CO₃²⁹⁺ as a regular tetrahedron: a two-sided bound from Temple's inequality, with the next level bounded by Sturmians

An electron moves around these fixed nuclei, with positions (x, y, z) in bohr:
  1: charge 6 at (0.058, 0, 0.041)
  2: charge 8 at (0.008, 0.05, −0.029)
  3: charge 8 at (0.008, −0.05, −0.029)
  4: charge 8 at (−0.042, 0, 0.041)
E is the ground-state energy. In atomic units, without the constant repulsion between the nuclei, H = −∇²/2 + V, where V is the sum over the nuclei of −(charge)/(distance from the nucleus). Write Δ for ∇².
A variational calculation with many Gaussians gives E ≈ −243.22 (computed). It guides the search, but the proof does not rely on it. The task is to bound E from both sides, without a basis set. Proved bounds are rounded outwards at each step, and the window comes from the printed bounds.

Let E₁ be the next level among states that are even in y, as the lowest one is. On these states (H − E)(H − E₁) ≥ 0, as no level lies between. For a trial state with mean ⟨H⟩ < E₁ and variance σ² = ⟨H²⟩ − ⟨H⟩², that gives
  ⟨H⟩ − σ²/(E₁ − ⟨H⟩) ≤ E ≤ ⟨H⟩ (Temple's inequality).
E₁ may be replaced by a proved lower bound that is still above ⟨H⟩, but not by a variational estimate, which is too high. So first bound E₁ from below.

Let T = (k² − ∇²)/2. By the Birman–Schwinger principle, H has as many levels below −k²/2 as −kT⁻¹V has eigenvalues above k. For one nucleus of charge Z, that operator's eigenvalues are Z/n, and its eigenfunctions are the Sturmians of shell n, which are hydrogen-like orbitals that all have the exponent k. Keep the shells n ≤ N on each nucleus, and raise its other eigenvalues to Z/(N + 1). In the inner product ⟨f|T|g⟩, that gives
  −kT⁻¹V ≤ C + F,
where the number C is the sum of Z/(N + 1) over the nuclei, and F is the sum of Z(1/n − 1/(N + 1)) times the projection on each shell that is kept. F has finite rank, so its eigenvalues are those of a small matrix of the Sturmians' overlaps. These are polynomials times exponentials, such as (1 + kR) exp(−kR) for two 1s Sturmians a distance R apart. If C plus F's second largest eigenvalue on these states is at most k, then E₁ ≥ −k²/2. Each step tries one more shell on each group of nuclei, up to N = 3, and keeps the best if it gains enough. Here are the smallest such k, rounded up, as shells are added, where N is listed for the groups of nuclei {1} and {2, 3, 4}:
  N | size of the matrix | C | k | F's two largest eigenvalues | −k²/2, rounded down
  1, 1 | 3 | 15.000 | 17.1 | 9.315, 2.025 | −147
  2, 1 | 6 | 14.000 | 16.5 | 10.447, 2.487 | −137
  1, 2 | 10 | 11.000 | 15.5 | 13.670, 4.494 | −121 (kept)
One more step, not shown, raises the bound by less than 5% of its distance from the computed E, so it is not kept. At k = 15.5, the condition was verified in interval arithmetic, which proves E₁ ≥ −121.

Terms that are alike share a coefficient, and are written as sums:
  Σ is over all the nuclei
  Σ_A is over nucleus 1
  Σ_B is over nuclei 2, 3 and 4
  Σ_K is over the pairs (1, 2), (1, 3) and (1, 4), 0.099 apart
  Σ_L is over the pairs (2, 3), (2, 4) and (3, 4), 0.10 apart
  Σ_U is over the triple (2, 3, 4)
Inside a sum, a, b and d are the electron's distances from the first, second and third nucleus. So |∇a| = 1 and Δa = 2/a, and c = ∇a·∇b is the cosine of the angle between the directions to the two nuclei. Also r² = x² + y² + z².

Now take ψ = P, with P a combination of Slater-like functions, so that Hψ = VP − ΔP/2. The variance is the mean square of Hψ/ψ − ⟨H⟩, the deviation of the local energy. The tables of regions show where that is large, but do not steer the search. Each round scans a fixed list of functions, with exponents and constants sized from the variational calculation, skipping any that are nearly combinations of those in use. Of the candidates that do not raise ⟨H⟩ too far, it keeps the one that gives the least σ². The others shown are sampled afterwards, favouring a low σ² or ⟨H⟩ but leaving out near-ties with the one kept. These rounds are only computed, and the last state is then treated rigorously.

Using the computed E, draw an exponent at random near 0.9√(−2E), and round it. Start with equal orbitals on all the nuclei, P = Σ(exp(−20a)).
Then ⟨H⟩ ≈ −239 and σ² ≈ 11000. Temple's correction is about 11000/120 ≈ 92.

Round 1. The variance comes from these regions:
  region | probability | share of σ² | mean deviation there
  within 0.03 of nucleus 1 | 3% | 34% | 220
  within 0.03 of nucleus 2, 3 or 4 | 9% | 51% | 140
  in between | 87% | 15% | −21
  over 0.2 from every nucleus | 1% | under 0.5% | 7
Some of the candidates have these Laplacians:
  f = Σ_A(exp(−20a)/(0.3 + a)), Δf = Σ_A((−40/(a(0.3 + a)) + 400/(0.3 + a) − 2/(a(0.3 + a)²) + 40/(0.3 + a)² + 2/(0.3 + a)³) exp(−20a)).
  f = exp(−20√(0.01 + r²)), Δf = (400r²/(0.01 + r²) + 20r²/((0.01 + r²)√(0.01 + r²)) − 60/√(0.01 + r²)) exp(−20√(0.01 + r²)).
  f = Σ_K((b − a) exp(−20b)), Δf = Σ_K((−2/a + 2/b − 80 + 40a/b − 400a + 400b + 40c) exp(−20b)).
  f = Σ_K(b exp(−20a)), Δf = Σ_K((2/b − 40b/a + 400b − 40c) exp(−20a)).
  f = exp(−30√(0.02 + r²)), Δf = (900r²/(0.02 + r²) + 30r²/((0.02 + r²)√(0.02 + r²)) − 90/√(0.02 + r²)) exp(−30√(0.02 + r²)).
With the coefficients that minimize σ² for each of the 77 candidates, the results include:
  function | its coefficient | ⟨H⟩ | σ²
  Σ_A(exp(−20a)/(0.3 + a)) | −0.12 | −239.55 | 9900
  exp(−20√(0.01 + r²)) | 11 | −241.87 | 601
  Σ_K((b − a) exp(−20b)) | 3.3 | −236.75 | 6480
  Σ_K(b exp(−20a)) | −0.74 | −239.52 | 11000
  exp(−30√(0.02 + r²)) | 110 | −242.77 | 461
Keep exp(−30√(0.02 + r²)). Rounded, P = Σ(exp(−20a)) + 110 exp(−30√(0.02 + r²)).
Then ⟨H⟩ ≈ −242.8 and σ² ≈ 460. Temple's correction is about 460/120 ≈ 3.8.

Round 2. The variance comes from these regions:
  region | probability | share of σ² | mean deviation there
  within 0.03 of nucleus 1 | 2% | 44% | 50
  within 0.03 of nucleus 2, 3 or 4 | 8% | 21% | −26
  in between | 90% | 34% | 1
  over 0.2 from every nucleus | under 0.5% | 1% | −33
Some of the candidates have these Laplacians:
  f = exp(−30√(0.01 + r²)), Δf = (900r²/(0.01 + r²) + 30r²/((0.01 + r²)√(0.01 + r²)) − 90/√(0.01 + r²)) exp(−30√(0.01 + r²)).
  f = Σ_L((a² − b²) exp(−30a) + (b² − a²) exp(−30b)), Δf = Σ_L((−180a + 60b²/a + 900a² − 900b² + 120bc) exp(−30a) + (60a²/b − 180b − 900a² + 120ac + 900b²) exp(−30b)).
  f = Σ_K(exp(−4a − 16b)), Δf = Σ_K((−8/a − 32/b + 272 + 128c) exp(−4a − 16b)).
  f = Σ_K((a − b)² exp(−10a − 10b)), Δf = Σ_K((4(a − b)/a − 20(a − b)²/a − 4(a − b)/b − 20(a − b)²/b + 4(1 − c) + 200(1 + c)(a − b)²) exp(−10a − 10b)).
  f = Σ_K(exp(−30a − 30b)), Δf = Σ_K((−60/a − 60/b + 1800(1 + c)) exp(−30a − 30b)).
  f = Σ_L(exp(−16a − 4b) + exp(−4a − 16b)), Δf = Σ_L((−32/a − 8/b + 272 + 128c) exp(−16a − 4b) + (−8/a − 32/b + 272 + 128c) exp(−4a − 16b)).
  f = Σ_K((a² − b²) exp(−30a)), Δf = Σ_K((−180a + 60b²/a + 900a² − 900b² + 120bc) exp(−30a)).
With the coefficients that minimize σ² for each of the 76 candidates, the results include:
  function | its coefficient | ⟨H⟩ | σ²
  exp(−30√(0.01 + r²)) | 9.7 | −242.76 | 414
  Σ_L((a² − b²) exp(−30a) + (b² − a²) exp(−30b)) | −6.1 | −242.76 | 414
  Σ_K(exp(−4a − 16b)) | 2.0 | −243.06 | 113
  Σ_K((a − b)² exp(−10a − 10b)) | −30 | −243.06 | 135
  Σ_K(exp(−30a − 30b)) | −0.27 | −242.77 | 454
  Σ_L(exp(−16a − 4b) + exp(−4a − 16b)) | 0.51 | −242.80 | 176
  Σ_K((a² − b²) exp(−30a)) | 9.0 | −242.95 | 192
Keep Σ_K(exp(−4a − 16b)). Rounded, P = Σ(exp(−20a)) + 170 exp(−30√(0.02 + r²)) + 2 Σ_K(exp(−4a − 16b)).
Then ⟨H⟩ ≈ −243.05 and σ² ≈ 110. Temple's correction is about 110/120 ≈ 0.92.

Round 3. The variance comes from these regions:
  region | probability | share of σ² | mean deviation there
  within 0.03 of nucleus 1 | 2% | 5% | −14
  within 0.03 of nucleus 2, 3 or 4 | 8% | 26% | −7
  in between | 90% | 67% | 1
  over 0.2 from every nucleus | under 0.5% | 2% | −21
Some of the candidates have these Laplacians:
  f = Σ_A(exp(−30a)), Δf = Σ_A((900 − 60/a) exp(−30a)).
  f = Σ_K(b² exp(−20a)), Δf = Σ_K((6 − 40b²/a + 400b² − 80bc) exp(−20a)).
  f = Σ_L((a − b) exp(−20a) + (b − a) exp(−20b)), Δf = Σ_L((2/a − 2/b − 80 + 40b/a + 400a − 400b + 40c) exp(−20a) + (−2/a + 2/b − 80 + 40a/b − 400a + 400b + 40c) exp(−20b)).
  f = Σ_K((a + b)² exp(−10a − 10b)), Δf = Σ_K((4(a + b)/a − 20(a + b)²/a + 4(a + b)/b − 20(a + b)²/b + 4(1 + c) − 80(1 + c)(a + b) + 200(1 + c)(a + b)²) exp(−10a − 10b)).
With the coefficients that minimize σ² for each of the 75 candidates, the results include:
  function | its coefficient | ⟨H⟩ | σ²
  Σ_A(exp(−30a)) | 0.36 | −243.06 | 105
  Σ_K(b² exp(−20a)) | 5.6 | −243.11 | 104
  Σ_U(exp(−6.7a − 6.7b − 6.7d)) | 2.7 | −243.04 | 74.8
  Σ_L((a − b) exp(−20a) + (b − a) exp(−20b)) | 2.9 | −243.18 | 33.0
  Σ_K((a + b)² exp(−10a − 10b)) | 2.0 | −243.10 | 106
Keep Σ_L((a − b) exp(−20a) + (b − a) exp(−20b)). Rounded, P = Σ(exp(−20a)) + 96 exp(−30√(0.02 + r²)) + 3.5 Σ_K(exp(−4a − 16b)) + 2.9 Σ_L((a − b) exp(−20a) + (b − a) exp(−20b)).
Then ⟨H⟩ ≈ −243.18 and σ² ≈ 33. Temple's correction is about 33/120 ≈ 0.28.

Round 4. The variance comes from these regions:
  region | probability | share of σ² | mean deviation there
  within 0.03 of nucleus 1 | 2% | 11% | −1
  within 0.03 of nucleus 2, 3 or 4 | 8% | 24% | −1
  in between | 89% | 64% | 0.1
  over 0.2 from every nucleus | 1% | 1% | −4
Some of the candidates have these Laplacians:
  f = Σ_L((a − b)² exp(−10a − 10b)), Δf = Σ_L((4(a − b)/a − 20(a − b)²/a − 4(a − b)/b − 20(a − b)²/b + 4(1 − c) + 200(1 + c)(a − b)²) exp(−10a − 10b)).
  f = Σ_K((a − b) exp(−20a)), Δf = Σ_K((2/a − 2/b − 80 + 40b/a + 400a − 400b + 40c) exp(−20a)).
  f = Σ_B(a exp(−30a)), Δf = Σ_B((2/a − 120 + 900a) exp(−30a)).
  f = Σ_A(exp(−20a)/(0.1 + a)), Δf = Σ_A((−40/(a(0.1 + a)) + 400/(0.1 + a) − 2/(a(0.1 + a)²) + 40/(0.1 + a)² + 2/(0.1 + a)³) exp(−20a)).
With the coefficients that minimize σ² for each of the 74 candidates, the results include:
  function | its coefficient | ⟨H⟩ | σ²
  Σ_L((a − b)² exp(−10a − 10b)) | −36 | −243.179 | 31.6
  Σ_K((a − b) exp(−20a)) | 1.2 | −243.203 | 8.79
  Σ_B(a exp(−30a)) | −1.6 | −243.176 | 31.1
  Σ_A(exp(−20a)/(0.3 + a)) | −0.11 | −243.201 | 17.6
  Σ_A(exp(−20a)/(0.1 + a)) | −0.031 | −243.206 | 13.8
Keep Σ_K((a − b) exp(−20a)). Rounded, P = Σ(exp(−20a)) + 35 exp(−30√(0.02 + r²)) + 0.8 Σ_K(exp(−4a − 16b)) + 1.95 Σ_L((a − b) exp(−20a) + (b − a) exp(−20b)) + 1.2 Σ_K((a − b) exp(−20a)).
Then ⟨H⟩ ≈ −243.204 and σ² ≈ 9.0. Temple's correction is about 9.0/120 ≈ 0.075.
One more round finds a smaller σ², but it is below the search's preset floor on σ², so that state is not kept, and the search stops.

For the last state kept, integration with interval arithmetic on boxes, with separate bounds at the nuclei and far away, gives −243.2096 ≤ ⟨H⟩ ≤ −243.1975 and σ² ≤ 9.05. Temple's correction is at most 9.05/122 ≤ 0.0742, which proves −243.2838 ≤ E ≤ −243.1975, a window of 0.086.